Laser alignment of nitryl fluoride at 200 GW/cm²

Treat nitryl fluoride (SMILES O=[N+]([O-])F) as a rigid rotor with polarizabilities 3.84, 4.2 and 2.1 Å³ along its principal axes of inertia a, b and c (B3LYP/def2-TZVPPD), in a linearly polarized, nonresonant laser. With no angular momentum about the polarization, a state is a function of the polarization's direction n = (x, y, z) in that frame. In GHz, with L = −i n×∇ on the unit sphere, rounded rotational constants, a coupling of 0.3163 per Å³·GW/cm² and an isotropic shift dropped,

H = 13.3 L_x² + 11.3 L_y² + 6.11 L_z² − 110x² − 133y².

Ignoring nuclear spin, bound the ground level E, the distance δ to the lowest level that is odd under n → −n, and the alignment ⟨y²⟩. All claims are about this model, not about experiment.

Bounds, including derived ones, are rounded outwards (lower ones down, upper ones up). Percentages come from the printed numbers.

Write X = x², Y = y² and Z = z², so that X + Y + Z = 1. Since ‖(iL_x − w·yz)ψ‖² ≥ 0, L_x² ≥ w(Z − Y) − w²YZ for any real w, and cyclically for the other axes. The choices w = (−2.42, 1.765, 1.17) give

13.3 L_x² ≥ −32.186(Z − Y) − 77.89012YZ,
11.3 L_y² ≥ 19.9445(X − Z) − 35.2020425ZX,
6.11 L_z² ≥ 7.1487(Y − X) − 8.363979XY,

so H ≥ U ≈ −97.204X − 93.665Y − 52.131Z − 77.89YZ − 35.202ZX − 8.364XY. A quadratic on a triangle is lowest at a corner, or at a stationary point of an edge or of the inside. The corners give −97.204, −93.665 and −52.131, and the stationary points −97.908 at (0, 0.767, 0.233) and −97.900 at (0.712, 0.288, 0). Hence E ≥ −97.91, where the potential alone gives −133.

The table shows what each square is worth, with the other w's optimized again. If the w's add to zero, U is the local energy of the exponential of a quadratic form, as in Barta's method. Slack is the distance to the best upper bound below, −94.3016128, relative to the zero-point energy 38.7.

choice | bound | slack
all three free | −97.91 | 9.3%
sum zero: (−2.43, 1.52, 0.91) | −98.57 | 11%
without 13.3 L_x² | −116.6 | 58%
without 11.3 L_y² | −104.9 | 27%
without 6.11 L_z² | −101.64 | 19%

From above, |y|² has ⟨y²⟩ = 5/7 and energy 19.41·4/3 − 133·5/7 − 110/7, so E ≤ −84.83, too high by 24% of the zero-point energy. To converge, keep the spherical harmonics of one parity up to degree J (Ritz's upper bound), and among the rest replace the potential by −133. That lowers H and leaves only degree J + 2 coupled, while higher degrees lie above 6.11(J + 4)(J + 5) − 133.

J (even, odd) | E | odd level | δ | time
0, 1 | [−109, −81] | [−89.8, −82.3] | [−9, 27] | 9 ms
2, 3 | [−94.44, −93.89] | [−87.192, −87.110] | [6.69, 7.33] | 10 ms
4, 5 | [−94.3020, −94.2989] | [−87.17887, −87.17861] | [7.1200, 7.1234] | 10 ms
6, 7 | [−94.3016183, −94.3016128] | [−87.17884192, −87.17884162] | [7.12277, 7.12278] | 20 ms

This passes the three squares at J = 2. Without the laser δ would be 17.41, so it is now 0.41 of that. E is concave in the coefficient 133 of −y², with slope −⟨y²⟩. It is at least −93.7935 at 132 and −94.8146 at 134, and at most −94.3016 midway. So (−93.7935 + 94.3016)/1 ≤ ⟨y²⟩ ≤ (−94.3016 + 94.8146)/1, and the b axis of nitryl fluoride has 0.5081 ≤ ⟨y²⟩ ≤ 0.5130. The last Ritz state has means (0.325, 0.511, 0.164) for (X, Y, Z), uncertified.

Gaps and ratios use the printed bounds unless stated. Intermediate decimals and uncertified values are each rounded from full precision.